Quantum free energy of a curved valley at T = 1/2

With ħ and Boltzmann's constant 1, H = (p_x² + p_y²)/2 + V on the whole plane, and V = (1/2)x² + 2y² + (1/2)(x² − 2y)². Bound F = −T ln Z, where Z = tr e^(−H/T).

Bounds are rounded outwards (lower ones down, upper ones up), and the gaps between them come from the printed numbers, unless stated otherwise.

Expanded, V = (1/2)x⁴ − 2x²y + (1/2)x² + 4y².

Take a Gaussian state centred at (0, 3/40) with covariances [13/40, 0; 0, 7/40] in position and [8/9, 0; 0, 13/9] in momentum. By Wick, ⟨x⁴⟩ = 507/1600, ⟨x²y⟩ = 39/1600, ⟨x²⟩ = 13/40 and ⟨y²⟩ = 289/1600, so ⟨H⟩ = 7/6 + 507/3200 − 39/800 + 13/80 + 289/400 = 20749/9600. The covariances' product has eigenvalues (n + ½)² = 91/360, 13/45, and those Bose occupations give the entropy S = Σ[(n + 1)ln(n + 1) − n ln n] ≈ 0.1804. Any state has ⟨H⟩ − TS ≥ F (Gibbs–Bogoliubov), so F ≤ 2.0712.

Oscillator states |n,m⟩ of frequencies 8/5 and 14/5 about (0, 1/10) have ⟨H⟩ ≈ 0.29297n² + 1.2805n + 2.8286m + 2.0945, whose lowest values are 2.095, 3.668, 4.923, 5.827, 6.497, 7.752. By Peierls's inequality their Boltzmann factors sum to at most Z, so all those with n, m ≤ 17 together give F ≤ 2.0715.

From below, V = (3/4)x² + 2y² − (1/2)y − 1/32 + P with P = (1/2)(x² − 2y − 1/4)² ≥ 0. Dropping P lowers every level, and leaves a harmonic well with floor −1/16 at (0, 1/8) and ω² = 3/2, 4. The floor plus Σ T ln(2 sinh(ω/2T)), about −0.06250 + 0.56723 + 0.99076, gives F ≥ 1.4954.

Golden–Thompson, tr e^(A+B) ≤ tr e^A e^B, puts F above its classical value: Z ≤ (T/2π) ∫e^(−V/T). The first factor is 0.07958, and interval arithmetic puts the integral at most 0.9316, so F ≥ 1.3009.

Jensen's inequality for paths about their centroid (Feynman–Hibbs) smears V with variance 1/(12T) = 1/6 into (1/2)x⁴ − 2x²y + x² + 4y² − (1/3)y + 19/24. The same formula then bounds Z from below, with an integral of at least 0.15798, so F ≤ 2.1882.

Another split, picked for its gap in a larger basis, is V = 2x² + 2y² − 3y − 9/8 + P with P = (1/2)(x² − 2y − 3/2)². Now keep P, and let Π project on the harmonic well's states of few quanta. The levels of ΠHΠ bound F from above. Replacing P by the smaller PΠ(ΠPΠ)⁻¹ΠP (Bazley–Fox) bounds it from below, and changes only finitely many harmonic levels, so the rest sum exactly. Gaps are relative to the estimated mean energy above V's minimum, Δ ≈ 2.16.
quanta | states | F ≥ | F ≤ | gap/Δ | time
1 | 3 | 1.727 | 2.458 | 34% | <0.01 s
2 | 6 | 2.000 | 2.081 | 3.8% | <0.01 s
4 | 15 | 2.029 | 2.044 | 0.69% | <0.01 s
6 | 28 | 2.03336 | 2.03398 | 0.029% | 0.01 s
8 | 45 | 2.03347 | 2.03360 | 0.0060% | 0.01 s
12 | 91 | 2.0334966 | 2.0334984 | 8.3×10⁻⁵% | 0.04 s
16 | 153 | 2.0334969 | 2.0334971 | 9.3×10⁻⁶% | 0.09 s
With 28 states the first levels lie in [2.0636, 2.0642], [3.511, 3.514], [4.645, 4.651], [5.49, 5.52], [6.01, 6.05], [7.20, 7.27]. With the first split, 45 states would leave an unrounded gap of 0.029% of Δ.

These are the bounds on F over a range of temperatures, with each simple method's parameters chosen anew.
T | harmonic: F ≥ | classical: F ≥ | 153 states | Gaussian: F ≤ | Peierls: F ≤ | Hibbs: F ≤
1 | 1.067 | 1.298 | [1.743, 1.744] | 1.829 | 1.825 | 1.774
1/2 | 1.495 | 1.300 | [2.033, 2.034] | 2.072 | 2.072 | 2.189
1/4 | 1.547 | 0.981 | [2.063, 2.064] | 2.094 | 2.095 | 2.721
1/8 | 1.551 | 0.658 | [2.063, 2.064] | 2.094 | 2.093 | 4.298